# Completing a square for each off-diagonal term: one N–H σ bond and one lone pair of nitroxyl

Nitroxyl (HNO, SMILES N=O). Bond lengths in Å: N–H 1.06. We keep 4 electrons in 3 localized RHF/def2-SVP orbitals, and freeze the other 12. Filled in the mean field: 1 = σ(N–H), 2 = sp(N). Empty: 3 = σ*(N–H). Only the repulsion integrals that round to at least 30 millihartree in size are kept, and the mean field of the others is included in h.

H = Σ h_pq E_pq + ½ Σ (pq|rs) (E_pq E_rs − δ_qr E_ps), where E_pq = a†_p↑ a_q↑ + a†_p↓ a_q↓. It is defined by these rounded integrals, in units of 5 millihartree, with h_pq = h_qp and (pq|rs) = (qp|rs) = (rs|pq). Any others are zero.
h11 = −536, h22 = −497, h33 = −329, h12 = −34, h13 = −71, h23 = −17
(11|11) = 156, (11|22) = 103, (11|33) = 134, (22|22) = 159, (22|33) = 99, (33|33) = 128
(13|13) = 34, (23|23) = 7
(11|13) = 12, (11|23) = 9, (22|13) = 29, (33|23) = 6

Proved bounds are rounded outwards, the gaps between them come from the printed numbers, and a number after “at most” is rounded up. Means, estimates and other approximate numbers below are rounded one at a time, so a list of them can miss its exact total in the last digit, and one that shows as zero may just be small. The bounds and gains that are used to compare choices come from unrounded coefficients, so a proof with rounded ones can differ from them. Choices that are combined are tuned again together, so their gains do not simply add.

The aim is to bound the lowest energy E with two up and two down electrons from below, by using the Cauchy–Schwarz inequality to trade every term that moves electrons for terms that only count them.

## A trial state

H is small enough to diagonalize numerically, so we use the ground state and its energy to choose a short trial state, allowing up to nine configurations and 30 determinants in all. For an upper bound, mix these configurations, where |↑↓2⟩ means a†_1↑ a†_2↓ a†_3↑ a†_3↓ acting on the vacuum, and so on:
φ1 = |220⟩
φ2 = |022⟩
φ3 = |202⟩
φ4 = |↑↓2⟩ − |↓↑2⟩
The determinant |220⟩ has the energy −2·536 − 2·497 + 156 + 159 + 4·103 = −1339. By the Slater–Condon rules, the lower triangle of ⟨φi|H + 1339|φj⟩ is
φ1: 0
φ2: 34, 356
φ3: 7, 0, 361
φ4: 0, −68, −68, 608
Take ψ = 100 φ1 − 10 φ2 − 2 φ3 − φ4. Then ⟨ψ|H + 1339|ψ⟩ = −34780 and ⟨ψ|ψ⟩ = 10106, so E ≤ −1339 − 34780/10106 ≤ −1342.44.

## The terms to pay for

Write a1 = a_1↑ and b1 = a_1↓, x1 = a1†a1 and y1 = b1†b1 for their occupations, x1′ = 1 − x1, and so on. Let D be the part of H that is diagonal in these occupations. The ground state can be taken even or odd under reversing all spins. Then a term and its mirror image have the same mean, so we add their coefficients, and we average over each determinant and its mirror image. Measured from −1339, D has the values
|220⟩ 0, |2↑↓⟩ 136, |↑2↓⟩ 170, |↑↓2⟩ 304, |022⟩ 356, |202⟩ 361

The amplitude of a single hop can depend on the other occupations. Wherever the hop can act, we can rewrite it by using x + x′ = 1 and the fixed numbers of electrons: the x′ add up to 1 and the y′ add up to 1. We choose the form whose pieces will be cheapest, which usually means factors that are rarely 1 in ψ:
a2†a1: −68 becomes −68 y1′ − 68 y2′ − 68 y3′
a3†a1: −142 + 24 y1 + 58 x2 + 58 y2 becomes −26 y1′ − 60 y2′ − 2 y3′
a3†a2: −34 + 18 x1 + 18 y1 + 12 y3 becomes −4 y1′ + 14 y2′ + 2 y3′

The rest of H is then Σ t (X + X†), with these terms.

| term | X | t | 2t ⟨X⟩ in ψ |
| --- | --- | --- | --- |
| 1 | a1†b3†b1a3 | 34 | 0.00 |
| 2 | a2†b3†b2a3 | 7 | 0.00 |
| 3 | a3†b3†b1a1 | 34 | −6.73 |
| 4 | a3†b3†b2a2 | 7 | −0.28 |
| 5 | y1′a2†a1 | −68 | −0.13 |
| 6 | y2′a2†a1 | −68 | −0.03 |
| 7 | y3′a2†a1 | −68 | 0.00 |
| 8 | y1′a3†a1 | −26 | 0.00 |
| 9 | y2′a3†a1 | −60 | 0.00 |
| 10 | y3′a3†a1 | −2 | 0.00 |
| 11 | y1′a3†a2 | −4 | 0.00 |
| 12 | y2′a3†a2 | 14 | 0.00 |
| 13 | y3′a3†a2 | 2 | 0.00 |

## Choosing how to factor each term

If X = ±A†B, and α and β are positive with αβ ≥ t², then
α A†A + β B†B + t (X + X†) = (αA ± tB)†(αA ± tB)/α + (β − t²/α) B†B ≥ 0.
So the term can be traded for −α A†A − β B†B, which is diagonal. In a state where these two have the means p and q, the best ratio is α/β = q/p, and the trade costs 2|t| √(pq). We want the factoring with the smallest pq, among those with at most two fermion operators in each factor. To estimate p and q, use ψ, adding 0.001 to the probability of every determinant, without normalizing again, so that none is free.

Term 3, a3†b3†b1a1:
(b3a3)†(b1a1): ⟨x3y3⟩ ≈ 0.0145 and ⟨x1y1⟩ ≈ 0.9939, which costs about 8.16
−(b1†a3)†(b3†a1): ⟨x3y1′⟩ ≈ 0.012 and ⟨x1y3′⟩ ≈ 0.992, which costs about 7.42
(a1†a3)†(b3†b1): ⟨x1′x3⟩ ≈ 0.0130 and ⟨y1y3′⟩ ≈ 0.9925, which costs about 7.72
(b1†b3)†(a3†a1): ⟨y1′y3⟩ ≈ 0.0130 and ⟨x1x3′⟩ ≈ 0.9925, which costs about 7.72
−(a1†b3)†(a3†b1): ⟨x1′y3⟩ ≈ 0.012 and ⟨x3′y1⟩ ≈ 0.992, which costs about 7.42
(a1†b1†)†(a3†b3†): ⟨x1′y1′⟩ ≈ 0.010895 and ⟨x3′y3′⟩ ≈ 0.990511, which costs about 7.06
Take (a1†b1†)†(a3†b3†).

Term 4, a3†b3†b2a2:
(b3a3)†(b2a2): ⟨x3y3⟩ ≈ 0.0145 and ⟨x2y2⟩ ≈ 1.0034, which costs about 1.69
−(b2†a3)†(b3†a2): ⟨x3y2′⟩ ≈ 0.0025 and ⟨x2y3′⟩ ≈ 0.9915, which costs about 0.70
(a2†a3)†(b3†b2): ⟨x2′x3⟩ ≈ 0.00349 and ⟨y2y3′⟩ ≈ 0.99251, which costs about 0.82
(b2†b3)†(a3†a2): ⟨y2′y3⟩ ≈ 0.00349 and ⟨x2x3′⟩ ≈ 0.99251, which costs about 0.82
−(a2†b3)†(a3†b2): ⟨x2′y3⟩ ≈ 0.0025 and ⟨x3′y2⟩ ≈ 0.9915, which costs about 0.70
(a2†b2†)†(a3†b3†): ⟨x2′y2′⟩ ≈ 0.0014 and ⟨x3′y3′⟩ ≈ 0.9905, which costs about 0.52
Take (a2†b2†)†(a3†b3†).

Term 5, y1′a2†a1:
(b1†a2)†(b1†a1): ⟨x2y1′⟩ ≈ 0.0119 and ⟨x1y1′⟩ ≈ 0.0021, which costs about 0.68
−(a1†b1†)†(a2†b1†): ⟨x1′y1′⟩ ≈ 0.0109 and ⟨x2′y1′⟩ ≈ 0.0011, which costs about 0.47
(y1′)†(a2†a1): ⟨y1′⟩ ≈ 0.0130 and ⟨x1x2′⟩ ≈ 0.0035, which costs about 0.92
(a1†a2)†(y1′): ⟨x1′x2⟩ ≈ 0.013 and ⟨y1′⟩ ≈ 0.013, which costs about 1.77
Take −(a1†b1†)†(a2†b1†).

Term 7, y3′a2†a1:
(b3†a2)†(b3†a1): ⟨x2y3′⟩ ≈ 0.99151 and ⟨x1y3′⟩ ≈ 0.99151, which costs about 134.85
−(a1†b3†)†(a2†b3†): ⟨x1′y3′⟩ ≈ 0.001 and ⟨x2′y3′⟩ ≈ 0.001, which costs about 0.14
(y3′)†(a2†a1): ⟨y3′⟩ ≈ 0.992511 and ⟨x1x2′⟩ ≈ 0.003495, which costs about 8.01
(a1†a2)†(y3′): ⟨x1′x2⟩ ≈ 0.01299 and ⟨y3′⟩ ≈ 0.99251, which costs about 15.44
Take −(a1†b3†)†(a2†b3†).

## Balancing the squares

Factor the other terms by the same rule. The bound will be the lowest value of what is left of D, so no determinant may be lowered too far. Each proof is tuned with a small margin for rounding and a slight preference for small α and β, which can lower its bound a little. With the ratios that suit ψ, |220⟩ would be left at about −4.0. Shifting the ratios numerically, to make the lowest value as high as possible, gives these.

| term | t | X | α A†A | β B†B | slack in ψ |
| --- | --- | --- | --- | --- | --- |
| 1 | 34 | (a3†b1†)†(a1†b3†) | 34 x3′y1′ | 34 x1′y3′ | 0.00 |
| 2 | 7 | (a3†b2†)†(a2†b3†) | 7 x3′y2′ | 7 x2′y3′ | 0.00 |
| 3 | 34 | (a1†b1†)†(a3†b3†) | 342 x1′y1′ | 3.39 x3′y3′ | 0.01 |
| 4 | 7 | (a2†b2†)†(a3†b3†) | 306 x2′y2′ | 0.17 x3′y3′ | 0.01 |
| 5 | −68 | −(a1†b1†)†(a2†b1†) | 10.56 x1′y1′ | 438 x2′y1′ | 0.01 |
| 6 | −68 | −(a1†b2†)†(a2†b2†) | 100 x1′y2′ | 46.24 x2′y2′ | 0.00 |
| 7 | −68 | −(a1†b3†)†(a2†b3†) | 57.23 x1′y3′ | 80.8 x2′y3′ | 0.00 |
| 8 | −26 | −(a1†b1†)†(a3†b1†) | 5.55 x1′y1′ | 122 x3′y1′ | 0.05 |
| 9 | −60 | −(a1†b2†)†(a3†b2†) | 68.8 x1′y2′ | 52.33 x3′y2′ | 0.01 |
| 10 | −2 | −(a1†b3†)†(a3†b3†) | 95 x1′y3′ | 0.05 x3′y3′ | 0.05 |
| 11 | −4 | −(a2†b1†)†(a3†b1†) | 5.45 x2′y1′ | 2.94 x3′y1′ | 0.00 |
| 12 | 14 | −(a2†b2†)†(a3†b2†) | 10.89 x2′y2′ | 18 x3′y2′ | 0.00 |
| 13 | 2 | −(a2†b3†)†(a3†b3†) | 113 x2′y3′ | 0.04 x3′y3′ | 0.04 |

What is left of D is
|220⟩ −3.65, |2↑↓⟩ −3.065, |↑2↓⟩ −2.585, |↑↓2⟩ −2.125, |022⟩ −2.11, |202⟩ −2.13
Its lowest value gives E ≥ −1339 − 3.65 = −1342.65. That is at most 0.21 below the upper bound. The slacks in the table account for 0.18, and determinants that are left above the lowest for 0.02. Rounding accounts for the remaining 0.01.

## Looking for better squares

No ratios can do much better with these squares, because they can't rule out a mixture of determinants with about these probabilities, each including its mirror image, in which the terms lower the energy by as much as the squares allow:
|220⟩ 0.988, |2↑↓⟩ 0.00061, |↑2↓⟩ 0.00086, |↑↓2⟩ 0.00046, |022⟩ 0.0097, |202⟩ 0.00051
These are rounded, and any under 0.000001 are left out, so they may not add up to exactly 1.

A new square can help only if it rules that mixture out.
- Another factoring can help only if its pq is smaller for the mixture.
- Putting 1 = a†a + aa† between A† and B, for any spin orbital, gives factors with one more fermion operator, which lower fewer determinants.
- A square of two products lets its term lower the energy, whatever its sign in ψ. If the term doesn't really lower the energy, add a third product that cancels the other two on ψ. Its cross terms change other terms' coefficients.

For each term, we scan all the other factorings, and all the ways to insert 1 just once in its present factoring, to find which cost least for the mixture. We also scan the terms' factors for a third product that cancels well. The candidates are the most promising few of each kind, judged by their costs and by the terms' signs in ψ.

With the best unrounded ratios, the squares so far give about −1342.60. Here are the candidates that the scan picks, with costs from the unrounded probabilities, and each with the rise from that when all the ratios are balanced again (computed, not proved).
1. Factor some of term 2 as −(b2†a2)†(b3†a3). Its cost for the mixture goes from 0.00 to 0.01. Rise: 0.00.
2. Square a1†b1† + a3†b1† + 0.1 a3†b3† for term 8. That term's full cost for the mixture is 0.11, and it contributes 0.00 in ψ. Rise: 0.10.
3. Square a1†b2† + a3†b2† + 0.5 a2†b2† for term 9. That term's full cost for the mixture is 0.03, and it contributes 0.00 in ψ. Rise: 0.00.
4. Factor some of term 12 as (b2†a3)†(b2†a2). Its cost for the mixture goes from 0.01 to 0.02. Rise: 0.00.
5. Square a2†b2† − a3†b2† + 2 a1†b2† for term 12. That term's full cost for the mixture is 0.01, and it contributes 0.00 in ψ. Rise: 0.00.
We add them in turn, largest rise first, and keep up to four that each gain more than 0.03 plus 6% of the gap to the upper bound, both alone and on top of those already kept. If together they close less than 15% of that gap, we keep none.
Take candidate 2, for a bound of about −1342.50.

We scan again, and try five candidates, but none raises the bound by as much as 0.01 (computed, not proved).

## The improved proof

With |A|² = A†A, subtract
26|a1†b1† + a3†b1† + 0.1 a3†b3†|², which takes 26 x1′y1′ + 26 x3′y1′ + 0.26 x3′y3′ from D
That leaves t = 31.4 for term 3, t = 0 for term 8 and t = 0.6 for term 10.

| term | t | X | α A†A | β B†B | slack in ψ |
| --- | --- | --- | --- | --- | --- |
| 1 | 34 | (a3†b1†)†(a1†b3†) | 34 x3′y1′ | 34 x1′y3′ | 0.00 |
| 2 | 7 | (a3†b2†)†(a2†b3†) | 7 x3′y2′ | 7 x2′y3′ | 0.00 |
| 3 | 31.4 | (a1†b1†)†(a3†b3†) | 322 x1′y1′ | 3.07 x3′y3′ | 0.01 |
| 4 | 7 | (a2†b2†)†(a3†b3†) | 309 x2′y2′ | 0.16 x3′y3′ | 0.00 |
| 5 | −68 | −(a1†b1†)†(a2†b1†) | 10.35 x1′y1′ | 447 x2′y1′ | 0.01 |
| 6 | −68 | −(a1†b2†)†(a2†b2†) | 103 x1′y2′ | 44.9 x2′y2′ | 0.00 |
| 7 | −68 | −(a1†b3†)†(a2†b3†) | 99.5 x1′y3′ | 46.48 x2′y3′ | 0.00 |
| 9 | −60 | −(a1†b2†)†(a3†b2†) | 59.61 x1′y2′ | 60.4 x3′y2′ | 0.01 |
| 10 | 0.6 | −(a1†b3†)†(a3†b3†) | 59 x1′y3′ | 0.01 x3′y3′ | 0.01 |
| 11 | −4 | −(a2†b1†)†(a3†b1†) | 2.72 x2′y1′ | 5.89 x3′y1′ | 0.00 |
| 12 | 14 | −(a2†b2†)†(a3†b2†) | 9.16 x2′y2′ | 21.4 x3′y2′ | 0.00 |
| 13 | 2 | −(a2†b3†)†(a3†b3†) | 135 x2′y3′ | 0.03 x3′y3′ | 0.03 |

What is left of D is
|220⟩ −3.53, |2↑↓⟩ −2.64, |↑2↓⟩ 40.805, |↑↓2⟩ −2.165, |022⟩ −2.35, |202⟩ −2.06
Its lowest value gives E ≥ −1339 − 3.53 = −1342.53. That is at most 0.09 below the upper bound. The slacks in the table account for 0.07, the squares of three products for 0.00, and determinants that are left above the lowest for 0.01. Rounding accounts for the remaining 0.01.

## Result

So −1342.53 ≤ E ≤ −1342.44 is proved for this Hamiltonian. The window is 0.09 wide (about 0.45 millihartree), against the 3.44 by which the upper bound lies below the lowest determinant. Diagonalizing in floating point gives E ≈ −1342.46, which isn't part of the proof.

# The same method for 4 electrons in 3 orbitals of nitroxyl with its N–H bond stretched to 2.20 Å

Nitroxyl (HNO, SMILES N=O), with its N–H bond stretched from 1.06 to 2.20 Å. Bond lengths in Å: N–O 1.20. We keep 4 electrons in 3 localized RHF/def2-SVP orbitals, and freeze the other 12. Filled in the mean field: 1 = σ(N–H), 2 = sp(N). Empty: 3 = σ*(O–N–H). Only the repulsion integrals that round to at least 30 millihartree in size are kept, and the mean field of the others is included in h.

H = Σ h_pq E_pq + ½ Σ (pq|rs) (E_pq E_rs − δ_qr E_ps), where E_pq = a†_p↑ a_q↑ + a†_p↓ a_q↓. It is defined by these rounded integrals, in units of 5 millihartree, with h_pq = h_qp and (pq|rs) = (qp|rs) = (rs|pq). Any others are zero.
h11 = −336, h22 = −490, h33 = −311, h12 = −14, h13 = 69
(11|11) = 89, (11|22) = 87, (11|33) = 88, (22|22) = 157, (22|33) = 92, (33|33) = 93
(12|12) = 10, (13|13) = 36, (23|23) = 11
(22|13) = −40, (33|13) = −8
(12|23) = −10

The aim is to bound the lowest energy E with two up and two down electrons from below, by using the Cauchy–Schwarz inequality to trade every term that moves electrons for terms that only count them.

## A trial state

H is small enough to diagonalize numerically, so we use the ground state and its energy to choose a short trial state, allowing up to nine configurations and 30 determinants in all. For an upper bound, mix these configurations, where |↑↓2⟩ means a†_1↑ a†_2↓ a†_3↑ a†_3↓ acting on the vacuum, and so on:
φ1 = |220⟩
φ2 = |022⟩
φ3 = |↑↓2⟩ − |↓↑2⟩
φ4 = |202⟩
φ5 = |↑2↓⟩ − |↓2↑⟩
The determinant |220⟩ has the energy −2·336 − 2·490 + 89 + 157 + 4·87 − 2·10 = −1078. By the Slater–Condon rules, the lower triangle of ⟨φi|H + 1078|φj⟩ is
φ1: 0
φ2: 36, 72
φ3: 0, −28, 266
φ4: 11, 10, −28, 246
φ5: −2, −18, 0, 20, 138
Take ψ = 100 φ1 − 43 φ2 − 4 φ3 − 3 φ4 − 3 φ5. Then ⟨ψ|H + 1078|ψ⟩ = −186168 and ⟨ψ|ψ⟩ = 11908, so E ≤ −1078 − 186168/11908 ≤ −1093.63.

## The terms to pay for

The ground state can be taken even or odd under reversing all spins. Then a term and its mirror image have the same mean, so we add their coefficients, and we average over each determinant and its mirror image. Measured from −1078, D has the values
|220⟩ 0, |↑2↓⟩ 33, |022⟩ 72, |2↑↓⟩ 90, |↑↓2⟩ 123, |202⟩ 246

The amplitude of a single hop can depend on the other occupations. Wherever the hop can act, we can rewrite it by using x + x′ = 1 and the fixed numbers of electrons: the x′ add up to 1 and the y′ add up to 1. We choose the form whose pieces will be cheapest, which usually means factors that are rarely 1 in ψ:
a2†a1: −28 becomes −28 y1′ − 28 y2′ − 28 y3′
a3†a1: 138 − 60 x2 − 80 y2 − 16 y3 becomes −18 y1′ + 62 y2′ − 2 y3′

The rest of H is then Σ t (X + X†), with these terms.

| term | X | t | 2t ⟨X⟩ in ψ |
| --- | --- | --- | --- |
| 1 | a1†b2†b1a2 | 10 | 0.03 |
| 2 | a1†b3†b2a2 | −20 | 0.03 |
| 3 | a1†b3†b1a3 | 36 | 0.05 |
| 4 | a2†b2†b1a1 | 10 | 0.22 |
| 5 | a2†b3†b2a1 | −20 | 0.00 |
| 6 | a2†b3†b2a3 | 11 | 0.00 |
| 7 | a3†b3†b1a1 | 36 | −26.00 |
| 8 | a3†b3†b2a2 | 11 | −0.55 |
| 9 | y1′a2†a1 | −28 | −0.81 |
| 10 | y2′a2†a1 | −28 | −0.06 |
| 11 | y3′a2†a1 | −28 | 0.00 |
| 12 | y1′a3†a1 | −18 | −0.39 |
| 13 | y2′a3†a1 | 62 | 0.00 |
| 14 | y3′a3†a1 | −2 | 0.10 |

## Choosing how to factor each term

Term 7, a3†b3†b1a1:
(b3a3)†(b1a1): ⟨x3y3⟩ ≈ 0.1627 and ⟨x1y1⟩ ≈ 0.8445, which costs about 26.69
−(b1†a3)†(b3†a1): ⟨x3y1′⟩ ≈ 0.1586 and ⟨x1y3′⟩ ≈ 0.8418, which costs about 26.31
(a1†a3)†(b3†b1): ⟨x1′x3⟩ ≈ 0.1604 and ⟨y1y3′⟩ ≈ 0.8435, which costs about 26.48
(b1†b3)†(a3†a1): ⟨y1′y3⟩ ≈ 0.1604 and ⟨x1x3′⟩ ≈ 0.8435, which costs about 26.48
−(a1†b3)†(a3†b1): ⟨x1′y3⟩ ≈ 0.1586 and ⟨x3′y1⟩ ≈ 0.8418, which costs about 26.31
(a1†b1†)†(a3†b3†): ⟨x1′y1′⟩ ≈ 0.1563 and ⟨x3′y3′⟩ ≈ 0.8408, which costs about 26.10
Take (a1†b1†)†(a3†b3†).

Term 8, a3†b3†b2a2:
(b3a3)†(b2a2): ⟨x3y3⟩ ≈ 0.1627 and ⟨x2y2⟩ ≈ 1.0006, which costs about 8.88
−(b2†a3)†(b3†a2): ⟨x3y2′⟩ ≈ 0.0041 and ⟨x2y3′⟩ ≈ 0.8425, which costs about 1.29
(a2†a3)†(b3†b2): ⟨x2′x3⟩ ≈ 0.0051 and ⟨y2y3′⟩ ≈ 0.8435, which costs about 1.44
(b2†b3)†(a3†a2): ⟨y2′y3⟩ ≈ 0.0051 and ⟨x2x3′⟩ ≈ 0.8435, which costs about 1.44
−(a2†b3)†(a3†b2): ⟨x2′y3⟩ ≈ 0.0041 and ⟨x3′y2⟩ ≈ 0.8425, which costs about 1.29
(a2†b2†)†(a3†b3†): ⟨x2′y2′⟩ ≈ 0.00176 and ⟨x3′y3′⟩ ≈ 0.84077, which costs about 0.85
Take (a2†b2†)†(a3†b3†).

Term 9, y1′a2†a1:
(b1†a2)†(b1†a1): ⟨x2y1′⟩ ≈ 0.1580 and ⟨x1y1′⟩ ≈ 0.0041, which costs about 1.43
−(a1†b1†)†(a2†b1†): ⟨x1′y1′⟩ ≈ 0.15627 and ⟨x2′y1′⟩ ≈ 0.00234, which costs about 1.07
(y1′)†(a2†a1): ⟨y1′⟩ ≈ 0.1604 and ⟨x1x2′⟩ ≈ 0.0051, which costs about 1.60
(a1†a2)†(y1′): ⟨x1′x2⟩ ≈ 0.1604 and ⟨y1′⟩ ≈ 0.1604, which costs about 8.98
Take −(a1†b1†)†(a2†b1†).

Term 13, y2′a3†a1:
(b2†a3)†(b2†a1): ⟨x3y2′⟩ ≈ 0.0041 and ⟨x1y2′⟩ ≈ 0.0028, which costs about 0.42
−(a1†b2†)†(a3†b2†): ⟨x1′y2′⟩ ≈ 0.0023 and ⟨x3′y2′⟩ ≈ 0.0010, which costs about 0.19
(y2′)†(a3†a1): ⟨y2′⟩ ≈ 0.0051 and ⟨x1x3′⟩ ≈ 0.8435, which costs about 8.13
(a1†a3)†(y2′): ⟨x1′x3⟩ ≈ 0.1604 and ⟨y2′⟩ ≈ 0.0051, which costs about 3.55
Take −(a1†b2†)†(a3†b2†).

## Balancing the squares

Factor the other terms by the same rule. With the ratios that suit ψ, |202⟩ would be left at about −141.4. Shifting the ratios numerically, to make the lowest value as high as possible, gives these.

| term | t | X | α A†A | β B†B | slack in ψ |
| --- | --- | --- | --- | --- | --- |
| 1 | 10 | (a2†b1†)†(a1†b2†) | 10 x2′y1′ | 10 x1′y2′ | 0.05 |
| 2 | −20 | (a2†b2†)†(a1†b3†) | 87.4 x2′y2′ | 4.58 x1′y3′ | 0.10 |
| 3 | 36 | (a3†b1†)†(a1†b3†) | 36 x3′y1′ | 36 x1′y3′ | 0.11 |
| 4 | 10 | (a1†b1†)†(a2†b2†) | 2.05 x1′y1′ | 49 x2′y2′ | 0.57 |
| 5 | −20 | (a1†b2†)†(a2†b3†) | 21.5 x1′y2′ | 18.61 x2′y3′ | 0.03 |
| 6 | 11 | (a3†b2†)†(a2†b3†) | 11 x3′y2′ | 11 x2′y3′ | 0.00 |
| 7 | 36 | (a1†b1†)†(a3†b3†) | 69.2 x1′y1′ | 18.73 x3′y3′ | 0.47 |
| 8 | 11 | (a2†b2†)†(a3†b3†) | 103 x2′y2′ | 1.18 x3′y3′ | 0.51 |
| 9 | −28 | −(a1†b1†)†(a2†b1†) | 5.3 x1′y1′ | 148 x2′y1′ | 0.21 |
| 10 | −28 | −(a1†b2†)†(a2†b2†) | 30.2 x1′y2′ | 25.97 x2′y2′ | 0.00 |
| 11 | −28 | −(a1†b3†)†(a2†b3†) | 6.43 x1′y3′ | 122 x2′y3′ | 0.00 |
| 12 | −18 | −(a1†b1†)†(a3†b1†) | 16.12 x1′y1′ | 20.1 x3′y1′ | 2.13 |
| 13 | 62 | −(a1†b2†)†(a3†b2†) | 66.7 x1′y2′ | 57.64 x3′y2′ | 0.09 |
| 14 | −2 | −(a1†b3†)†(a3†b3†) | 4.3 x1′y3′ | 0.94 x3′y3′ | 0.89 |

What is left of D is
|220⟩ −20.85, |↑2↓⟩ −20.705, |022⟩ −20.67, |2↑↓⟩ −20.125, |↑↓2⟩ −20.2, |202⟩ −19.37
Its lowest value gives E ≥ −1078 − 20.85 = −1098.85. That is at most 5.22 below the upper bound. The slacks in the table account for 5.16, and determinants that are left above the lowest for 0.03. Rounding accounts for the remaining 0.03.

## Looking for better squares

No ratios can do much better with these squares, because they can't rule out a mixture of determinants with about these probabilities, each including its mirror image, in which the terms lower the energy by as much as the squares allow:
|220⟩ 0.573, |↑2↓⟩ 0.244, |022⟩ 0.154, |2↑↓⟩ 0.013, |↑↓2⟩ 0.011, |202⟩ 0.0064
These are rounded, and any under 0.000001 are left out, so they may not add up to exactly 1.

With the best unrounded ratios, the squares so far give about −1098.75. Here are the candidates that the scan picks, with costs from the unrounded probabilities, and each with the rise from that when all the ratios are balanced again (computed, not proved).
1. Square a2†b2† − a1†b3† − 0.14 a1†b1† for term 2. That term's full cost for the mixture is 1.11, and it contributes 0.03 in ψ. Rise: 0.00.
2. Square a3†b1† + a1†b3† + 0.14 a1†b1† for term 3. That term's full cost for the mixture is 8.77, and it contributes 0.05 in ψ. Rise: 2.32.
3. Factor some of term 12 as (b1†a3)†(b1†a1). Its cost for the mixture goes from 4.93 to 5.13. Rise: 0.00.
4. Square a1†b1† + a3†b1† + 0.4 a3†b3† for term 12. That term's full cost for the mixture is 4.93, and it contributes −0.39 in ψ. Rise: 1.76.
5. Factor some of term 14 as (b3†a3)†(b3†a1). Its cost for the mixture goes from 1.06 to 1.09. Rise: 0.00.
Take candidates 2 and 4, for a bound of about −1095.05.

What can't be ruled out now is a mixture of determinants with about these probabilities, each including its mirror image, in which the terms lower the energy by as much as the squares allow:
|220⟩ 0.761, |↑2↓⟩ 0.064, |022⟩ 0.155, |2↑↓⟩ 0.0060, |↑↓2⟩ 0.0091, |202⟩ 0.0052
These are rounded, and any under 0.000001 are left out, so they may not add up to exactly 1.

With the best unrounded ratios, the squares so far give about −1095.05. Here are the candidates that the scan picks, with costs from the unrounded probabilities, and each with the rise from that when all the ratios are balanced again (computed, not proved).
1. Factor some of term 1 as (a2†a1)†(b2†b1). Its cost for the mixture goes from 0.09 to 0.26. Rise: 0.00.
2. Square a2†b2† − a1†b3† − 0.14 a1†b1† for term 2. That term's full cost for the mixture is 0.52, and it contributes 0.03 in ψ. Rise: 0.00.
3. Square a1†b1† + a2†b2† + 0.46 a3†b3† for term 4. That term's full cost for the mixture is 0.57, and it contributes 0.22 in ψ. Rise: 0.88.
4. Factor some of term 14 as (b3†a3)†(b3†a1). Its cost for the mixture goes from 0.62 to 0.65. Rise: 0.00.
5. Square a1†b3† + a3†b3† + 2.4 a1†b1† for term 14. That term's full cost for the mixture is 0.62, and it contributes 0.10 in ψ. Rise: 0.06.
Take candidate 3, for a bound of about −1094.17.

We allow only two rounds, so we stop here.

## The improved proof

With |A|² = A†A, subtract
36|a3†b1† + a1†b3† + 0.14 a1†b1†|², which takes 36 x3′y1′ + 36 x1′y3′ + 0.7056 x1′y1′ from D
5|a1†b1† + a3†b1† + 0.4 a3†b3†|², which takes 5 x1′y1′ + 5 x3′y1′ + 0.8 x3′y3′ from D
10|a1†b1† + a2†b2† + 0.46 a3†b3†|², which takes 10 x1′y1′ + 10 x2′y2′ + 2.116 x3′y3′ from D
That leaves t = 0 for term 3, t = 0 for term 4, t = 29.4 for term 7, t = 6.4 for term 8, t = −2.92 for term 12 and t = 0 for term 14.

| term | t | X | α A†A | β B†B | slack in ψ |
| --- | --- | --- | --- | --- | --- |
| 1 | 10 | (a2†b1†)†(a1†b2†) | 10 x2′y1′ | 10 x1′y2′ | 0.05 |
| 2 | −20 | (a2†b2†)†(a1†b3†) | 76 x2′y2′ | 5.27 x1′y3′ | 0.09 |
| 5 | −20 | (a1†b2†)†(a2†b3†) | 16.2 x1′y2′ | 24.7 x2′y3′ | 0.02 |
| 6 | 11 | (a3†b2†)†(a2†b3†) | 11 x3′y2′ | 11 x2′y3′ | 0.00 |
| 7 | 29.4 | (a1†b1†)†(a3†b3†) | 66.5 x1′y1′ | 13 x3′y3′ | 0.01 |
| 8 | 6.4 | (a2†b2†)†(a3†b3†) | 133 x2′y2′ | 0.31 x3′y3′ | 0.04 |
| 9 | −28 | −(a1†b1†)†(a2†b1†) | 4.56 x1′y1′ | 172 x2′y1′ | 0.13 |
| 10 | −28 | −(a1†b2†)†(a2†b2†) | 18.76 x1′y2′ | 41.8 x2′y2′ | 0.00 |
| 11 | −28 | −(a1†b3†)†(a2†b3†) | 8.89 x1′y3′ | 88.2 x2′y3′ | 0.01 |
| 12 | −2.92 | −(a1†b1†)†(a3†b1†) | 1.22 x1′y1′ | 7 x3′y1′ | 0.13 |
| 13 | 62 | −(a1†b2†)†(a3†b2†) | 50.06 x1′y2′ | 76.8 x3′y2′ | 0.07 |

What is left of D is
|220⟩ −16.226, |↑2↓⟩ −16.08, |022⟩ −15.9856, |2↑↓⟩ −15.85, |↑↓2⟩ −15.51, |202⟩ −14.8
Its lowest value gives E ≥ −1078 − 16.226 = −1094.226. That is at most 0.60 below the upper bound. The slacks in the table account for 0.55, the squares of three products for 0.00, and determinants that are left above the lowest for 0.04. Rounding accounts for the remaining 0.01.

## Result

So, rounding outwards, −1094.23 ≤ E ≤ −1093.63 is proved for this Hamiltonian. The window is 0.60 wide (about 3.0 millihartree), against the 15.63 by which the upper bound lies below the lowest determinant. Diagonalizing in floating point gives E ≈ −1093.67, which isn't part of the proof.